Weighted cluster bounds for the extended Hubbard model on a branched chain with five sites per cell at n = 1

Spin-½ electrons move on an infinite one-dimensional lattice with sites A, B, C, D and E in each cell. Each cell's bonds, with the far end's cell offset in brackets, are of three types:
  α: A–B, B–D
  β: B–C, B–E(1)
  γ: C–E
Coordination numbers are 1 for A and D, 4 for B, and 2 for C and E.

  H = Σ_bonds [−t T_ij + V q_i q_j] + Σ_sites (U/2) q_i²,

with T_ij = Σ_σ (c†_iσ c_jσ + h.c.) and q_i = n_i − 1. Here t = 1, V = 2 and U = 4. There is n = 1 electron per site, and e is the ground-state energy per site. How well do clusters of 2 to 8 sites bound e from below?

Bounds are rounded outwards (lower ones down, upper ones up), and levels are rounded down unless marked “about”. Gaps and percentages come from the printed numbers.

Single bonds. Sharing each site's terms equally among its bonds writes H as a sum of two-site operators h.
  α, 2 per cell (1 = A, 2 = B): h = −T_12 + 2 q_1 q_2 + 2 q_1² + 0.5 q_2². With N = 0 to 4 electrons the lowest levels are 4.5, 0, 0.25 − 0.25√65 ≥ −1.7656, 0 and 4.5.
  β, 2 per cell (1 = B, 2 = C): h = −T_12 + 2 q_1 q_2 + 0.5 q_1² + q_2². The levels are 3.5, 0.75 − 0.25√17 ≥ −0.2808, −0.25 − 0.25√65 ≥ −2.2656, 0.75 − 0.25√17 ≥ −0.2808 and 3.5.
  γ, 1 per cell (1 = C, 2 = E): h = −T_12 + 2 q_1 q_2 + (q_1² + q_2²). The levels are 4, 0, −2, 0 and 4.
The minima add, so e ≥ [2 × (−1.7656) + 2 × (−2.2656) − 2]/5 ≥ −2.0125.

Upper bounds come from trial states. Uncorrelated sites, filled at random so as to minimize just the on-site terms, have energy 0. A Hartree–Fock state in a doubled cell (local spins up to 0.40, hardly any net spin) gives e ≤ −0.6625. Matrix-product states of bond dimension 16, 40 and 100 give e ≤ −0.7394, −0.7418 and −0.7421. A gap is the distance from a lower bound to −0.7421, relative to the energy 0.7421 gained over the uncorrelated sites.

Anderson's clusters. Averaging a ground state over the lattice's symmetries keeps its energy and gives equivalent terms equal means. The equivalent sites are A ~ D and C ~ E. So if a cluster operator h has the same total coefficient, for each type of term, as one cell of H, then 5e = ⟨h⟩, which is at least the lowest level λ of h over all sectors of particle number and Sᶻ. Particle–hole symmetry makes a chemical potential unnecessary. A cluster's means refer to the lowest state of h, or to a mixture if there are several. Several clusters (I, II, …) may share h, and then their λ add. In equal sharing, each of them counts once for every symmetric copy that it has per cell. The table gives the lower bound on e when each total is shared equally, and when the shares are optimized. Sites are named by position, so B1 is site B of cell 1.
row | sites | shape | bonds | largest sector | equal weights | optimized | gap | seconds
(a) | A0 B0 C0; B0 C0 E0 | path; path | 1α 1β; 1β 1γ | 9 | −1.2436 | −1.1315 | 52% | <0.1
(b) | B0 C0 E0; A0 B0 D0 | path; path | 1β 1γ; 2α | 9 | −1.3672 | −1.2308 | 66% | <0.1
(c) | A0 B0 C0 E0 | path | 1α 1β 1γ | 36 | −1.1443 | −1.1063 | 49% | <0.1
(d) | A0 B0 C0 D0 E0 | tree | 2α 1β 1γ | 100 | −0.9845 | −0.9188 | 24% | <0.1
(e) | A0 B0 B1 C1 E1 | path | 1α 2β 1γ | 100 | −1.1648 | −1.0524 | 42% | <0.1
(f) | A0 B0 C0 D0 E0 E1 | tree | 2α 2β 1γ | 400 | −0.8847 | −0.8015 | 8.0% | 0.2
(g) | A0 B0 C0 D0 E0 C1 E1 | tree | 2α 2β 2γ | 1225 | −0.8019 | −0.7838 | 5.6% | 0.6
(h) | A0 B0 D0 A1 B1 C1 D1 E1 | tree | 4α 2β 1γ | 4900 | −0.8549 | −0.8549 | 15% | 1
(i) | A0 B0 C0 D0 E0 B1 C1 E1 | tree | 2α 3β 2γ | 4900 | −0.8892 | −0.7543 | 1.6% | 8
With equal weights (e), (h) and (i) each lose to some smaller cluster. Optimized, (f) with 6 sites beats every equal-weight row.

Number the sites as listed, from 1. Row (a) has bonds α 12, β 23 in I and β 12, γ 23 in II. Its optimized weights round to
  h on I = −2 T_12 − 1.2 T_23 + 4 q_1² + 1.72 q_2² + 0.08 q_3² + 4 q_1 q_2 + 2.19 q_2 q_3.
  h on II = −0.8 T_12 − T_23 + 0.28 q_1² + 3.05 q_2² + 0.87 q_3² + 1.81 q_1 q_2 + 2 q_2 q_3.
With 0, 1, 2, … electrons the lowest levels are about 11.99, 1.94, −3.944, −3.947, −3.944, 1.94, 11.99 on I; 8.01, 0.79, −1.712, −1.710, −1.712, 0.79, 8.01 on II. The proved minima give e ≥ [−3.9474 − 1.7117]/5 ≥ −1.1319. A separate certificate, not shown, has less rounded coefficients, and its own minima over all particle numbers give −1.1315.

Row (d) has bonds α 12 24, β 23, γ 35. Its optimized weights round to
  h = −2(T_12 + T_24)/2 − 2 T_23 − T_35 + 4(q_1² + q_4²)/2 + 2 q_2² + 4.2 q_3² − 0.2 q_5² + 4(q_1 q_2 + q_2 q_4)/2 + 4 q_2 q_3 + 2 q_3 q_5.
The levels are about 20.00, 7.73, −0.17, −2.41, −4.35, −4.594, −4.35, −2.41, −0.17, 7.73, 20.00. The proved minimum gives e ≥ −4.5940/5 = −0.9188.

Row (f) has bonds α 12 24, β 23 26, γ 35. Its optimized weights round to
  h = −2(T_12 + T_24)/2 − 1.44 T_23 − 0.56 T_26 − T_35 + 4(q_1² + q_4²)/2 + 2 q_2² + 3.17 q_3² + 0.75 q_5² + 0.08 q_6² + 4(q_1 q_2 + q_2 q_4)/2 + 2.59 q_2 q_3 + 1.41 q_2 q_6 + 2 q_3 q_5.
The levels are about 20.00, 9.01, 1.37, −1.67, −3.19, −4.004, −4.008, −4.004, −3.19, −1.67, 1.37, 9.01, 20.00. The proved minimum gives e ≥ −4.0079/5 ≥ −0.8016. A separate certificate with less rounded coefficients gives −0.8015.

Row (g) has bonds α 12 24, β 23 27, γ 35 67. In its certificate, h is the sum over rows of the coefficient times the average of the operators.
operators | equal share | mean at equal shares (uncertified) | optimized coefficient, rounded
q_i² on C and E, total 4:
  q_3², q_7² | 1/2 | 0.40 | 4.03
  q_5², q_6² | 1/2 | 0.31 | −0.03
The terms that leave no choice add −2(T_12 + T_24)/2 − 2(T_23 + T_27)/2 − (T_35 + T_67)/2 + 4(q_1² + q_4²)/2 + 2 q_2² + 4(q_1 q_2 + q_2 q_4)/2 + 4(q_2 q_3 + q_2 q_7)/2 + 2(q_3 q_5 + q_6 q_7)/2.
The levels are about 20.00, 9.34, 2.18, 0.19, −1.62, −3.02, −3.63, −3.919, −3.63, −3.02, −1.62, 0.19, 2.18, 9.34, 20.00. The proved minimum gives e ≥ −3.9189/5 ≥ −0.7838. Equal weights let ⟨q_3²⟩ exceed ⟨q_5²⟩ by 0.09, and the optimum brings both to about 0.39.

Reweighting (g) gains 0.0181, or 30% of its gap at equal weights.

The gap 0.0417 of (g) splits among the terms of H by the difference of their uncertified means:
term | coefficient per site | mean in the bound | in the best trial state | part of the gap
T_ij on α bonds | −0.4 | 1.028 | 1.105 | −0.031
T_ij on β bonds | −0.4 | 0.749 | 0.622 | 0.051
T_ij on γ bonds | −0.2 | 1.710 | 1.625 | 0.017
q_i² on A and D | 0.8 | 0.201 | 0.193 | −0.006
q_i² on B | 0.4 | 0.449 | 0.420 | −0.012
q_i² on C and E | 0.8 | 0.395 | 0.361 | −0.027
q_i q_j on α bonds | 0.8 | −0.153 | −0.155 | −0.002
q_i q_j on β bonds | 0.8 | −0.165 | −0.123 | 0.034
q_i q_j on γ bonds | 0.4 | −0.331 | −0.287 | 0.018

Result: −0.7543 ≤ e ≤ −0.7421, a gap of 1.6%. The lower bound comes from row (i), by a separate certificate that is not shown. The best mean-field energy found, −0.6625, is too high by 0.0796 to 0.0918.